The monomer–dimer gas on the bilayer square lattice with two types of bond

The infinite bilayer square lattice has sites A and B in each cell (r₁,r₂). With a bare letter meaning cell 0, the bonds of type 1 are the translates of A–A(1,0), A–A(0,1), B–B(1,0) and B–B(0,1); those of type 2 are the translates of A–B. Dimers cover bonds, no two sharing a site, with activity 3z on type 1 and z on type 2, where z = 1. Bound the pressure p = lim (ln Z)/N per site.

Bounds are rounded outwards (lower ones down, upper ones up). Gaps and percentages come from the printed numbers.

By Heilmann–Lieb the matching polynomial's roots are real, with squares x ≤ 4×12 = 48, as a path continues along bonds of total weight at most 12. So p is the mean of g(x) = ½ ln(1 + x), whose derivatives alternate in sign. By Godsil, ⟨xᵏ⟩ counts closed walks of length 2k on the tree of self-avoiding paths, each outward step weighted by its activity over z.

From any site, the paths of 1, 2, … steps weigh 13, 132, 1344, 12960, 126792, and the closed walks of 2, 4, … steps 13, 13² + 4×3×10 + 12 = 301, 13³ + 2×13×132 + 4×3×10² + 12² + 1344 = 8317, then 250573 and 7947373.
With four rings of 4 bonds per cell, of total weight 180, the mean first departs from that on the tree of all non-reversing paths at k = 4: 251293 − 8×180/2 = 250573.

For k = 0, 1, …, the moments mₖ = ⟨xᵏ⟩ begin 1, 13, 301, 8317, 250573, 7947373, 260804233, 8768842501. The means of (48 − x)xᵏ begin 35, 323, 6131, 148643, 4080131, 120669671.

A Gauss, Radau or Lobatto rule replaces the spectrum by a few weighted nodes with the same moments up to order K, fixing none, one or both ends of x's range as nodes. The others are the roots of a polynomial that is orthogonal under the weight which vanishes at those ends. The rule integrates a Hermite interpolant of g, whose remainder has one sign, so rules with a node at 0 give lower bounds and the others upper bounds.
K = 1: Lobatto gives (35/48) g(0) + (13/48) g(48), so p ≥ 0.527.
   Gauss gives g(13), so p ≤ 1.320.
K = 2: Radau gives (132/301) g(0) + (169/301) g(301/13), so p ≥ 0.893.
   Radau gives 0.90273 g(323/35) + (132/1357) g(48) ≈ 1.050 + 0.189, so p ≤ 1.239.
K = 3: Lobatto gives 0.3747 g(0) + 0.5864 g(6131/323) + (365/9373) g(48) ≈ 0 + 0.8781 + 0.0758, so p ≥ 0.953.
   Gauss, from the roots of 11x² − 367x + 1460, gives 0.6526 g(4.617) + 0.3474 g(28.75) ≈ 0.5631 + 0.5893, so p ≤ 1.153.
K = 4: Radau, from the roots of 365x² − 15709x + 130208, gives 0.2754 g(0) + 0.48805 g(11.21) + 0.23657 g(31.83) ≈ 0 + 0.6106 + 0.4130, so p ≥ 1.023.
   Radau, from the roots of 2297x² − 67129x + 217136, gives 0.5901 g(3.704) + 0.39427 g(25.52) + 0.015677 g(48) ≈ 0.457 + 0.646 + 0.031, so p ≤ 1.134.
K = 5: Lobatto, from the roots of 217136x² − 8469835x + 60844619, gives 0.24826 g(0) + 0.46478 g(9.495) + 0.28056 g(29.51) + 0.0063993 g(48) ≈ 0 + 0.5463 + 0.4795 + 0.0125, so p ≥ 1.038.
   Gauss, from the roots of 332x³ − 17601x² + 228945x − 439628, gives 0.46525 g(2.314) + 0.36469 g(16.96) + 0.17006 g(33.74) ≈ 0.279 + 0.527 + 0.302, so p ≤ 1.108.
K = 6: Radau, from the roots of 439628x³ − 27545109x² + 485569893x − 2094059468, gives 0.1988 g(0) + 0.39048 g(6.3969) + 0.282262 g(21.3003) + 0.128435 g(34.9583) ≈ 0 + 0.39069 + 0.43816 + 0.23005, so p ≥ 1.058.
   Radau, from the roots of 6713572x³ − 329248767x² + 3850165167x − 6368704036, gives 0.4299 g(1.974) + 0.3613 g(14.97) + 0.2062 g(32.09) + 0.002565 g(48) ≈ 0.234 + 0.501 + 0.361 + 0.005, so p ≤ 1.101.

Gaps are relative to the last row's midpoint, p ≈ 1.08, and K = 9 is skipped.
K | p ≥ | p ≤ | gap/p
6 | 1.058 | 1.101 | 4.0%
7 | 1.063 | 1.091 | 2.6%
8 | 1.071 | 1.089 | 1.7%
10 | 1.0758 | 1.0833 | 0.69%
11 | 1.0765 | 1.0816 | 0.47%
These rules and 11 exact moments took 0.5 s. The Mayer series begins 13/2 − 301/4 + 8317/6 − 250573/8 ≈ −30004, with growing terms. Over a range of z, K = 8 gives:
z | p ≥ | p ≤
1/4 | 0.5945 | 0.5956
1/2 | 0.8191 | 0.8244
1 | 1.071 | 1.089
2 | 1.341 | 1.382
4 | 1.621 | 1.697
10 | 2.001 | 2.133

The covered share of the sites is ρ = ⟨zx/(1 + zx)⟩. Its derivatives in x alternate too, and the rules without the top node are Padé approximants. These are the first few.
ρ ≤ 13z/(1 + 13z) ≤ 0.9286
ρ ≥ 169z/(13 + 301z) ≥ 0.5382
ρ ≤ (143z + 1460z²)/(11 + 367z + 1460z²) ≤ 0.8722
ρ ≥ (4745z + 94352z²)/(365 + 15709z + 130208z²) ≥ 0.6774
ρ ≤ (4316z + 128881z² + 439628z³)/(332 + 17601z + 228945z² + 439628z³) ≤ 0.8345
K = 11 gives 0.771 ≤ ρ ≤ 0.791. The Bethe approximation, which ignores rings, gives p ≈ 1.0761, and that lies 0.037% of p below the lower bound.